Weighted clusters for the SU(3) Heisenberg model on the bond-decorated martini lattice, J = (1, 1, 1)

SU(3) spins, each with three colours, sit on the infinite martini lattice with an extra site on every bond. Its 2D cell has ten sites (A1 to A3, B, C1 to C3, D1 to D3), and D2(0,1) is D2 shifted by (0,1) cells. Each cell's twelve bonds form three symmetry classes:
class 1, J₁ = 1: A1–C1, A1–C3, A2–C1, A2–C2, A3–C2, A3–C3 (making hexagons)
class 2, J₂ = 1: A1–D2, A2–D1, A3–D3 (making dimers)
class 3, J₃ = 1: B–D1, B–D2(0,1), B–D3(1,0) (making three-arm stars)
H = Σ J Pᵢⱼ counts each bond once. Pᵢⱼ swaps two sites' colours. Bound the ground-state energy per site, e.

Bounds are rounded outwards (lower ones down, upper ones up). Unless stated otherwise, gaps and percentages come from the printed numbers.

Let p₁, p₂, p₃ be the means of ⟨P⟩ over each class. Then e = 0.6 p₁ + 0.3 p₂ + 0.3 p₃. The contents of Young diagrams with at most three rows show 3p₃ ≥ −2 on a three-arm star (B, D1, D2(0,1), D3(1,0)) and 2p₁ + p₂ ≥ −2 on a three-arm star (A1, C1, C3, D2). Multiplying by 0.1 and 0.3 and summing gives e ≥ −0.8000.

Any state bounds e from above. These repeat a unit along the given cell vectors, perhaps with commuting or disjoint gates on top, so that interval arithmetic can evaluate them on the infinite lattice.
optimized unit | repeated by | e ≤
ten unentangled spins | (1,0) (0,1) | 10⁻⁶
one 10-site cluster | (1,0) (0,1) | −0.6094
two 10-site clusters joined by two 3-site gates | (1,0) (1,−2) | −0.6411

For Anderson's cluster bound, spread one cell's total couplings, 6 for p₁, 3 for p₂ and 3 for p₃, over the matching terms in a cluster, to make an operator W. Averaged over its symmetry copies, ⟨W⟩ = 10e in the ground state, so e ≥ λ/10 for its lowest eigenvalue λ. The weights can be tuned, and other terms added with weights that cancel over equivalent places, since neither changes that average. These are five of 31 clusters tried with tuned weights, each the best trade-off of bound and simplicity in its size range, except IV, picked as a weaker contrast:
I, a class-1 bond with its three neighbours and one further site: A1, C1, C3, D2, A2, B(0,−1)
II, a class-1 bond with its three neighbours and three further sites: A1, C1, C3, D2, A2, A3, B(0,−1), D3(1,−1)
III, A1 with its three neighbours and five further sites: A1, D2, B(0,−1), C1, C3, A2, A3, D1(0,−1), D3(1,−1)
IV, B with its three neighbours and five further sites: B, D1, A2, D2(0,1), D3(1,0), A1(0,1), A3(1,0), C1(0,1), C2(1,0)
V, A1 with its three neighbours and seven further sites: A1, D2, B(0,−1), C1, C3, A2, A3, D1(0,−1), D3(1,−1), A2(0,−1), A3(1,−1)

The table has certified lower bounds on e, with the number of free weights in brackets. The gap is from a row's best bound to the best trial state's energy, relative to 1.0411, that state's depth below the infinite-temperature energy 0.4.
cluster | sites | bonds by class | equal weights | tuned weights | added pair terms | added three-site terms | gap | seconds
I | 6 | 3+1+1 | −0.8420 | −0.8070 (2) | −0.8070 (4) | −0.8070 (7) | 16% | 0.1
II | 8 | 4+1+2 | −0.8646 | −0.7933 (4) | −0.7867 (11) | −0.7860 (26) | 14% | 0.6
III | 9 | 4+1+3 | −0.8442 | −0.7416 (2) | −0.7376 (4) | −0.7359 (6) | 9.1% | 0.5
IV | 9 | 2+3+3 | −1.0043 | −0.9712 (2) | −0.9601 (7) | −0.9574 (18) | 30% | 0.7
V | 11 | 4+3+3 | −0.8268 | −0.7333 (3) | −0.7291 (9) | not run | 8.5% | 4
On V, tuned weights close 50% of the gap from −0.8268 and added pair terms 2.3%. The 8 sites of II beat the 9 of IV by 0.1714.

Number the sites of V from 1 to 11. Each row's terms share its weight evenly.
for | terms | equal weight | mean in a ground state of that W | tuned weight
p₁ | 1–4, 1–5 | 3 | −0.568 | 4.9
p₁ | 4–6, 5–7 | 3 | −0.932 | 1.1
p₂ | 1–2 | 1 | −0.348 | 2.7
p₂ | 8–10, 9–11 | 2 | −0.922 | 0.3
p₃ | 2–3 | 1 | −0.600 | 1.3
p₃ | 3–8, 3–9 | 2 | −0.487 | 1.7
Equal weights let p₁ be −0.932 on 4–6 but −0.568 on the equivalent 1–4. Tuning gives these two terms the weights 0.55 and 2.5, and both means become −0.633 in a mixture of the tuned W's lowest states. For the Young diagrams [5,3,3], [5,4,2], [4,4,3], [6,3,2], [5,5,1], W's lowest levels are −7.3349, −7.3050, −7.2985, −7.1772, −6.6419, and no other sector goes below the least of them. With these rounded weights, interval Cholesky factorization proves W ≥ −7.3349, so e ≥ −0.7335. The table's −0.7333 comes from a separate certificate, with the weights tuned to seven decimals.

That optimum still tells apart operators that the lattice makes equivalent. Added terms equalize the sets (a), (b) and (c) in turn, each the best of up to four tried, using three of the six further free weights.
set | added terms | mean just before its turn | weight
(a) | P on 1–6, 1–7 | 0.239 | 0.215
(a) | P on 6–7 | 0.068 | −0.215
(b) | P on 2–8, 2–9 | 0.117 | −0.084
(b) | P on 8–9 | 0.271 | 0.084
(c) | P on 1–10, 1–11 | 0.326 | 0.076
(c) | P on 10–11 | 0.132 | −0.076
The six earlier weights are now 5.161, 0.839, 2.64, 0.36, 1.47, 1.53. With this rounding, W ≥ −7.2979, so e ≥ −0.7298, a gain of 0.0037. With unrounded weights, the three steps bring 62%, 8% and 30% of the gain. The table's −0.7291 comes from a separate certificate, with all nine free weights tuned to seven decimals.

The best lower bound is the table's entry for V with added pair terms, whose certificate isn't printed. So −0.7291 ≤ e ≤ −0.6411, which is 0.6411 to 0.7291 below the unentangled state's 0. Diagonalizing 10 sites with periods (1,0) (0,1) gives an uncertified −0.6801.
uncertified mean | optimum of cluster V | best trial state | difference × coefficient in e
p₁ | −0.6230 | −0.6326 | −0.0058
p₂ | −0.6058 | −0.3908 | 0.0645
p₃ | −0.5785 | −0.4810 | 0.0293
The last column adds up to 0.0880, which is cluster V's gap.

Retuning cluster III, without added terms, at other values of J₂ gives these bounds, beside its uncertified means:
J₂ | e ≥ | p₁ | p₂ | p₃
0.25 | −0.6508 | −0.75 | −0.03 | −0.66
0.5 | −0.6646 | −0.71 | −0.32 | −0.64
0.75 | −0.6964 | −0.66 | −0.51 | −0.62
1.25 | −0.7932 | −0.58 | −0.72 | −0.59
1.5 | −0.8490 | −0.55 | −0.77 | −0.57
2 | −0.9751 | −0.44 | −0.91 | −0.53
Used as a trial state at another J₂, the original ground state has energy e + (0.3 p₂)(J₂ − 1), which can't be below that row's bound. Since e ≤ −0.6411, J₂ = 0.25 gives p₂ ≤ (−0.6508 + 0.6411)/(−0.225) ≤ 0.044.